Casimir bounds for Mn₁₄ as a closed ladder of 7 rungs with crossed diagonals

All 14 sites are Mn²⁺ (s = 5/2). H = Σ J Sᵢ·Sⱼ over 35 bonds (model values, cm⁻¹):
J = 6 on the path 1–2–…–7, the path 8–9–…–14, 1–7, 1–8, 2–9, 3–10, 4–11, 5–12, 6–13, 7–14, 8–14
J = 3 on 1–9, 1–14, 2–8, 2–10, 3–9, 3–11, 4–10, 4–12, 5–11, 5–13, 6–12, 6–14, 7–8, 7–13
Bound E₀, the lowest of its 7.8×10¹⁰ energies, by splitting H into solvable pieces.

Bounds, including those in the coupled state's steps, are rounded outwards (lower ones down, upper ones up). Gaps, the slack and its shares come from the printed numbers.

If H is a sum of pieces, E₀ is at least the sum of their lowest eigenvalues. S(A) sums the spins on the sites A, so S(A)² = Σ s(s+1) + 2Σ Sᵢ·Sⱼ. Two such spins of sizes a and b, coupled to c (written a ⊗ b → c), have S(A)·S(B) = [c(c+1) − a(a+1) − b(b+1)]/2. Images are under the 28 symmetries generated by (1 2)(3 7)(4 6)(8 9)(10 14)(11 13), (1 7 6 5 4 3 2)(8 14 13 12 11 10 9) and (1 8)(2 9)(3 10)(4 11)(5 12)(6 13)(7 14).

Minimizing each bond, E₀ ≥ −21×6×(5/2)×(5/2 + 1) − 14×3×(5/2)×(5/2 + 1) = −1470. That would need S₁·S(2,7,8,9,14) = −5×8.75 = −43.75, below its minimum −33.75.

A star is a site with some of its neighbours. A linear program shares the couplings among stars:
  1.5 S₁·S(2,7,8,9,14) ≥ −1.5×(5/2)×(25/2 + 1) = −50.625 [14 images]
  1.5 S₁·S(2,7,8) ≥ −1.5×(5/2)×(15/2 + 1) = −31.875 [14 images]
Pairs in several pieces get their full J: 4×1.5 = 6 on 1–2, 1–8; 2×1.5 = 3 on 1–9 (and pairs equivalent by symmetry). So E₀ ≥ −14×50.625 − 14×31.875 = −1155. No weights do better: ⟨Sᵢ·Sⱼ⟩ = −6.25 on 1–2, 1–9; −8.75 on 1–8 (and images) obeys all such inequalities at this energy. But it makes S(1,2,8,9)² = 35 + 2×(−4×6.25 − 2×8.75) = −50, below its minimum 0.

Adding triangles and tetrahedra:
  1.5 S(1,2,8,9)² ≥ 0 [7 images]
  1.5 S₁·S(2,7) ≥ −1.5×(5/2)×(5 + 1) = −22.5 [14 images]
Pairs in several pieces get their full J: 3 + 2×1.5 = 6 on 1–2; 2×3 = 6 on 1–8 (and pairs equivalent by symmetry). Subtract the squares' s(s+1) terms, 42×8.75 = 367.5. So E₀ ≥ −14×22.5 − 367.5 = −682.5. Bicliques such as S(1,8)·S(2,7,9,14) gain nothing.

S(A)², S(B)² and S(A)·S(B) commute, so mixed pieces are solvable too, bonded or not:
  −0.15 S(1,4)·S(6,12,13,14) + 0.1 S(6,12,13,14)² is least at 5 ⊗ 3 → 8: −0.15×15 + 0.1×12 = −1.05 [14 images]
  −0.15 S(1,9)·S(3,4,11,14) + 0.05 S(1,9)² + 0.075 S(3,4,11,14)² is least at 5 ⊗ 5 → 10: −0.15×25 + 0.05×30 + 0.075×30 = 0 [28 images]
  0.7 S₁·S(2,7,8,9) + 0.15 S(2,7,8,9)² is least at 5/2 ⊗ 5 → 5/2: 0.7×(−15) + 0.15×30 = −6 [28 images]
  0.5 S₁·S(2,7,8) + 0.1 S(2,7,8)² is least at 5/2 ⊗ 11/2 → 3: 0.5×(−16.25) + 0.1×35.75 = −4.55 [14 images]
  0.45 S₁·S(2,7) + 0.1 S(2,7)² is least at 5/2 ⊗ 5 → 5/2: 0.45×(−15) + 0.1×30 = −3.75 [14 images]
Pairs in several pieces get their full J: 4×0.7 + 2×0.5 + 2×0.45 + 2×0.3 + 2×0.2 + 2×0.15 = 6 on 1–2; 2×0.3 + 3×0.2 − 8×0.15 = 0 on 1–3; 2×0.15 − 2×0.15 = 0 on 1–4; 4×0.7 + 2×0.5 + 4×0.3 + 2×0.2 + 4×0.15 = 6 on 1–8; 2×0.7 + 4×0.3 + 4×0.2 + 2×0.15 + 2×0.1 − 6×0.15 = 3 on 1–9; 2×0.3 − 4×0.15 = 0 on 1–10; 4×0.15 − 4×0.15 = 0 on 1–11 (and pairs equivalent by symmetry). Subtract the squares' s(s+1) terms, 40.6×8.75 = 355.25. So E₀ ≥ −14×1.05 − 28×6 − 14×4.55 − 14×3.75 − 355.25 = −654.15.

Any state's mean energy bounds E₀ from above. A collinear state with 2, 4, 6, 7, 8, 10, 12 down frustrates 14 bonds and gives −19×37.5 − 2×18.75 + 12×18.75 + 2×37.5 = −450. In a coupled state Sᵢ acts as gᵢS(A) (projection theorem), with g = 1 at first. Joining A to B adds the energy K times the product S(A)·S(B), where K = Σ J gᵢgⱼ over the bonds between them:
  Align S(1,9) to 5: g = 1/2, inner bonds 3×6.25 = 18.75.
  Align S(2,10) to 5: g = 1/2, inner bonds 3×6.25 = 18.75.
  Align S(3,11) to 5: g = 1/2, inner bonds 3×6.25 = 18.75.
  Align S(4,12) to 5: g = 1/2, inner bonds 3×6.25 = 18.75.
  Align S(6,14) to 5: g = 1/2, inner bonds 3×6.25 = 18.75.
  Align S(7,8) to 5: g = 1/2, inner bonds 3×6.25 = 18.75.
  S(6,14) with S₁₃, 5 ⊗ 5/2 → 5/2: product (8.75 − 30 − 8.75)/2 = −15, K = 2×6×(1/2) = 6, energy −90; g scales by (30 − 15)/8.75 = 12/7 and −5/7.
  S(6,13,14) with S(7,8), 5/2 ⊗ 5 → 5/2: product (8.75 − 8.75 − 30)/2 = −15, K = 3×6×(1/2)×(6/7) + 3×(−5/7)×(1/2) = 93/14, energy −1395/14; g scales by (8.75 − 15)/8.75 = −5/7 and 12/7.
  S(1,9) with S(6,7,8,13,14), 5 ⊗ 5/2 → 5/2: product (8.75 − 30 − 8.75)/2 = −15, K = 3×6×(1/2)×(6/7) + 3×(−30/49)×(1/2) = 333/49, energy −4995/49; g scales by (30 − 15)/8.75 = 12/7 and −5/7.
  S(1,6,7,8,9,13,14) with S(2,10), 5/2 ⊗ 5 → 5/2: product (8.75 − 8.75 − 30)/2 = −15, K = 3×6×(1/2)×(6/7) + 3×(−30/49)×(1/2) = 333/49, energy −4995/49; g scales by (8.75 − 15)/8.75 = −5/7 and 12/7.
  S(1,2,6…10,13,14) with S(3,11), 5/2 ⊗ 5 → 5/2: product (8.75 − 8.75 − 30)/2 = −15, K = 3×6×(1/2)×(6/7) + 3×(−30/49)×(1/2) = 333/49, energy −4995/49; g scales by (8.75 − 15)/8.75 = −5/7 and 12/7.
  S(1,2,3,6…11,13,14) with S₅, 5/2 ⊗ 5/2 → 5: product (30 − 8.75 − 8.75)/2 = 6.25, K = 6×(3750/16807) + 3×(6/7) + 3×(−3125/16807) = 8049/2401, energy < 20.953; g scales by 1/2 and 1/2.
  S(1,2,3,5…11,13,14) with S(4,12), 5 ⊗ 5 → 0: product (0 − 30 − 30)/2 = −30, K = 3×6×(3/7)×(1/2) + 2×6×(1/2)×(1/2) + 3×(1875/16807)×(1/2) + 3×(−15/49)×(1/2) + 6×(−3125/33614)×(1/2) > 6.28639, energy < −188.591.
So E₀ ≤ 6×18.75 − 90 − 1395/14 − 3×4995/49 + 20.953 − 188.591 < −550.59, with S = 0.

method | certified E₀ | relative gap to −598.82
35 bonds | ≥ −1470.00 | 145%
+ 364 stars | ≥ −1155.00 | 93%
+ 35 triangles and tetrahedra | ≥ −682.50 | 14%
+ 84 bicliques | ≥ −682.50 | 14%
98 pieces as above | ≥ −654.15 | 9.2%
best mixed pieces found on pairs, ≤ 6 connected sites, stars or bicliques (<0.1 s) | ≥ −639.96 | 6.9%
SDP, ⟨O†O⟩ ≥ 0 for O linear in the spins (7 moments, <0.1 s) | ≥ −698.61 | 17%
SDP, O quadratic (194 moments, 0.3 s) | ≥ −604.83 | 1.0%
collinear | ≤ −450.00 | 25%
coupled | ≤ −550.59 | 8.1%
matrix-product state (80 multiplets kept, S = 0, 4 s) | ≤ −598.82 | 0

Uncertified ⟨Sᵢ·Sⱼ⟩, averaged over images, in the matrix-product state (coupled state in brackets): −6.39 (−5.46) on 1–2, −6.51 (−6.73) on 1–8, 5.02 (4.55) on 1–9. The last split's slack, −598.82 + 654.15 = 55.33, divides among its pieces by how far their means in that state (from unrounded correlations) exceed their minima:
piece | mean | minimum | share with images
−0.15 S(1,4)·S(6,12,13,14) + 0.1 S(6,12,13,14)² | 0.41 | −1.05 | 37%
0.7 S₁·S(2,7,8,9) + 0.15 S(2,7,8,9)² | −5.47 | −6 | 27%
−0.15 S(1,9)·S(3,4,11,14) + 0.05 S(1,9)² + 0.075 S(3,4,11,14)² | 0.37 | 0 | 19%
0.45 S₁·S(2,7) + 0.1 S(2,7)² | −3.30 | −3.75 | 11%
0.5 S₁·S(2,7,8) + 0.1 S(2,7,8)² | −4.31 | −4.55 | 6%